An electron and a repulsive charge in a disc with a magnetic field: local-energy bounds

In effective atomic units, H = ½(−i∇ + A)² + 1/r acts in the 2D continuum region r < 0.5, with ψ = 0 at r = 0.5. The vector potential A_φ = 4r describes a uniform field B = 8. States go as e^(imφ). Bound E, the lowest level with m = 0, from both sides. Levels are counted within that sector.

Bounds, including intermediate ones, are rounded outwards (lower ones down, upper ones up). Gaps and shortfalls come from the printed numbers.

Here ½(m/r + A_φ)² = 8r². Since 1/r + 8r² ≥ 3.77, and the lowest level without it is at least 11.56, E ≥ 15.33.

Put r = ½x and write the radial function as f(x). On 0 < x < 1,
  Hf = [−2x f″ − 2f′ + (2 + 2x³)f]/x.
The boundary condition is f(1) = 0. If f > 0 inside, E lies between the extremes of the local energy e = Hf/f (Barta). For e to stay finite, f needs f′(0) = f(0) (the cusp) and f″(1) = −f′(1).

For f = a₀ + a₁x + a₂x² + a₃x³ that means a₀ − a₁ = 0, a₀ + a₁ + a₂ + a₃ = 0 and a₁ + 4a₂ + 9a₃ = 0, so f = 5 + 5x − 17x² + 7x³ = (1 − x)(5 + 10x − 7x²). Then e = (146 − 14x + 10x² + 20x³ − 14x⁴)/(5 + 10x − 7x²), which is least near x = 0.67 and greatest at x = 0, so 16.8 ≤ E ≤ 29.2.

Degree 4 allows:
  f = (1 − x)(1 + 2x − x³) = 1 + x − 2x² − x³ + x⁴,
  f′ = 1 − 4x − 3x² + 4x³,
  f″ = −4 − 6x + 12x²,
  x·Hf = 18x + 14x² − 32x³ + 4x⁴ − 4x⁵ − 2x⁶ + 2x⁷,
  e = (18 + 32x + 4x³ − 2x⁵)/(1 + 2x − x³).
Expand both polynomials in x^j(1 − x)^(5 − j):
j | numerator | denominator | ratio
0 | 18 | 1 | 18.00
1 | 122 | 7 | 17.43
2 | 308 | 18 | 17.11
3 | 376 | 21 | 17.90
4 | 226 | 11 | 20.55
5 | 52 | 2 | 26.00
The denominators are positive, so f has no other zero and e is a weighted mean of the ratios. Rows 2 and 5 prove 17.11 ≤ E ≤ 26.00.

Degree 7 does better:
  f = (1 − x)(69 + 138x − 5x² − 91x³ − 18x⁴ + 44x⁵ − 11x⁶) = 69 + 69x − 143x² − 86x³ + 73x⁴ + 62x⁵ − 55x⁶ + 11x⁷,
  f′ = 69 − 286x − 258x² + 292x³ + 310x⁴ − 330x⁵ + 77x⁶,
  f″ = −286 − 516x + 876x² + 1240x³ − 1650x⁴ + 462x⁵,
  x·Hf = 1282x + 1262x² − 2370x³ − 2816x⁴ + 3798x⁵ − 1360x⁶ + 168x⁷ + 124x⁸ − 110x⁹ + 22x¹⁰,
  e = (1282 + 2544x + 174x² − 2642x³ + 1156x⁴ − 204x⁵ − 36x⁶ + 88x⁷ − 22x⁸)/(69 + 138x − 5x² − 91x³ − 18x⁴ + 44x⁵ − 11x⁶).
Expand both polynomials in x^j(1 − x)^(8 − j):
j | numerator | denominator | ratio
0 | 1282 | 69 | 18.5797
1 | 12800 | 690 | 18.5507
2 | 53878 | 2893 | 18.6236
3 | 123618 | 6641 | 18.6144
4 | 169336 | 9112 | 18.5838
5 | 142312 | 7656 | 18.5883
6 | 71798 | 3858 | 18.6102
7 | 19926 | 1071 | 18.6050
8 | 2340 | 126 | 18.5714
Rows 1 and 2 prove 18.5507 ≤ E ≤ 18.6236. Subdivision sharpens that to 18.5714 ≤ E ≤ 18.5999, with e least at x = 1.

The next level in the sector is Δ ≈ 51.5 higher. Polynomials fitted to flatten e about a numerical solution's energy, checked exactly, give:
degree | lower | upper | gap/Δ | seconds
5 | 18.32 | 18.89 | 0.011 | 0.007
7 | 18.591 | 18.602 | 2.1e-4 | 0.01
9 | 18.59636 | 18.59649 | 2.5e-6 | 0.01
11 | 18.59642703 | 18.59642795 | 1.8e-8 | 0.02

At E ≈ 18.596 the eigenfunction's series begins 1 + x − 2.07x² − 1.26x³ + 1.19x⁴ + 0.558x⁵, and f/69 begins 1 + x − 2.07x² − 1.25x³ + 1.06x⁴ + 0.899x⁵. The printed f of degree 7 has ⟨r⟩ ≈ 0.2268, against 0.2268 for the eigenfunction (both uncertified). Its bounds are 5.5e-4 Δ apart, while its mean energy is only 3.9e-9 Δ above E (from unrounded values). The comparison bound falls short of the best upper bound by 0.063 Δ (potential's minimum).

The sector's lowest level of H + g/r is concave in g, with slope ⟨1/r⟩. Local-energy bounds put it above 24.42 at g = 1, above 11.99 at g = −1 and below 18.60 at g = 0. The two chords give 5.82 ≤ ⟨1/r⟩ ≤ 6.61.